Temple and Schur bounds for Fe₂Cr₂ as a triangle with a dangling site

Sites 1, 3 are Fe³⁺ (s = 5/2); sites 2, 4 are Cr³⁺ (s = 3/2). H = Σ J Sᵢ·Sⱼ over 4 bonds (model values, cm⁻¹):
J = 30 on 1–2, 1–3
J = 9 on 3–4
J = −4 on 2–3
Bound E(S), the lowest energy of total spin S, and find the ground state's spin.

Bounds are rounded outwards (lower ones down, upper ones up), and the squared elements w and the terms of Schur's sum are rounded up. Errors and differences come from the printed numbers.

With S(…) summing spins, H is H₀ = −4 S₂·S₃ + 30 S₁·S(2,3) plus V = 9 S₃·S₄. If S(2,3) and S(1,2,3) have spins a and b, H₀ has Kambe's levels ε = −17 a(a+1) + 15 b(b+1) − 106.25. Also 9 S₃·S₄ ≥ −9×(3/2)×(5/2 + 1) = −47.25.

By Weyl, a sector's nth level is at least its nth ε − 47.25; ρ is this bound for n = 2. Its first Kambe state has ⟨H⟩ = η ≥ E, where each bond of V adds J × projection factors × the dot product of the groups it joins. V's squared elements w to other states follow from 6j symbols, and only nonzero ones are listed. Temple gives E ≥ η − Σw/(ρ − η) if η < ρ. The Schur complement gives E ≥ L if L < ρ and Σ w/(ε − 47.25 − L) ≤ η − L.

S = 0, 4 multiplets: (a, b) = (4, 3/2) at ε = −390, (3, 3/2) at −254, (2, 3/2) at −152, (1, 3/2) at −84.
  η = −390 + 9×(5/4)×(−15/4) = −432.1875, and ρ = −301.25.
  To (3, 3/2) at −254: w = 9²×2025/1792 < 91.54
  Temple: E ≥ −432.1875 − 91.54/130.9375 ≥ −432.887.
  Schur: L = −432.883 works, as 91.54/131.633 ≤ 0.6955 ≤ 0.6955.

S = 1, 10 multiplets: (a, b) = (4, 3/2) at ε = −390, (4, 5/2) at −315, (3, 1/2) at −299, (3, 3/2) at −254, …
  η = −390 + 9×(5/4)×(−11/4) = −420.9375, and ρ = −362.25.
  To (4, 5/2) at −315: w = 9²×75/64 < 94.93
  To (3, 1/2) at −299: w = 9²×225/224 < 81.37
  To (3, 3/2) at −254: w = 9²×1089/1792 < 49.23
  To (3, 5/2) at −179: w = 9²×9/448 < 1.628
  Temple: E ≥ −420.9375 − 227.158/58.6875 ≥ −424.809.
  Schur: L = −423.934 works, as 94.93/61.684 + 81.37/77.684 + 49.23/122.684 + 1.628/197.684 ≤ 1.539 + 1.0475 + 0.4013 + 0.0083 = 2.9961 ≤ 2.9965.

S = 2, 14 multiplets: (a, b) = (4, 3/2) at ε = −390, (4, 5/2) at −315, (3, 1/2) at −299, (3, 3/2) at −254, …
  η = −390 + 9×(5/4)×(−3/4) = −398.4375, and ρ = −362.25.
  To (4, 5/2) at −315: w = 9²×175/64 < 221.49
  To (3, 1/2) at −299: w = 9²×405/224 < 146.46
  To (3, 3/2) at −254: w = 9²×81/1792 < 3.6613
  To (3, 5/2) at −179: w = 9²×3/64 < 3.7969
  Temple: E ≥ −398.4375 − 375.4082/36.1875 ≥ −408.812.
  Schur: L = −406.007 works, as 221.49/43.757 + 146.46/59.757 + 3.6613/104.757 + 3.7969/179.757 ≤ 5.06182 + 2.45093 + 0.03496 + 0.02113 = 7.56884 ≤ 7.5695.

S = 3, 15 multiplets: (a, b) = (4, 3/2) at ε = −390, (4, 5/2) at −315, (3, 3/2) at −254, (4, 7/2) at −210, …
  η = −390 + 9×(5/4)×(9/4) = −364.6875, and ρ = −362.25.
  To (4, 5/2) at −315: w = 9²×25/8 < 253.13
  To (3, 3/2) at −254: w = 9²×729/1792 < 32.952
  To (3, 5/2) at −179: w = 9²×3/56 < 4.3393
  Temple: E ≥ −364.6875 − 290.4213/2.4375 ≥ −483.835, worse than Weyl's −437.25.
  Schur: L = −379.669 works, as 253.13/17.419 + 32.952/78.419 + 4.3393/153.419 ≤ 14.53184 + 0.42021 + 0.02829 = 14.98034 ≤ 14.9815.

Diagonalization certifies −432.77610 ≤ E(0) ≤ −432.77609. Errors from that upper end, relative to η − E ≈ −432.1875 + 432.77609 = 0.58859, with Schur and Ritz keeping the lowest Kambe states exactly:
  Weyl: ≥ −437.25 (760%)
  Temple: ≥ −432.887 (19%)
  1 state: ≥ −432.883 (18%), ≤ −432.1875 (100%)
  2 states: ≥ −432.77675 (0.11%), ≤ −432.7725 (0.61%)
  3 states: ≥ −432.77610 (<0.01%), ≤ −432.77608 (<0.01%)
Second-order perturbation theory, −432.1875 − 91.54/136 ≈ −432.861, is too low by 14% of η − E.

For other spins Weyl gives E(4) ≥ −362.25 from (4, 5/2), E(5) ≥ −257.25 from (4, 7/2), E(6) ≥ −122.25 from (4, 9/2), and no less for the rest. So S = 0 is lowest, by between −423.934 + 432.77609 = 8.84209 and −420.9375 + 432.7761 = 11.8386 cm⁻¹.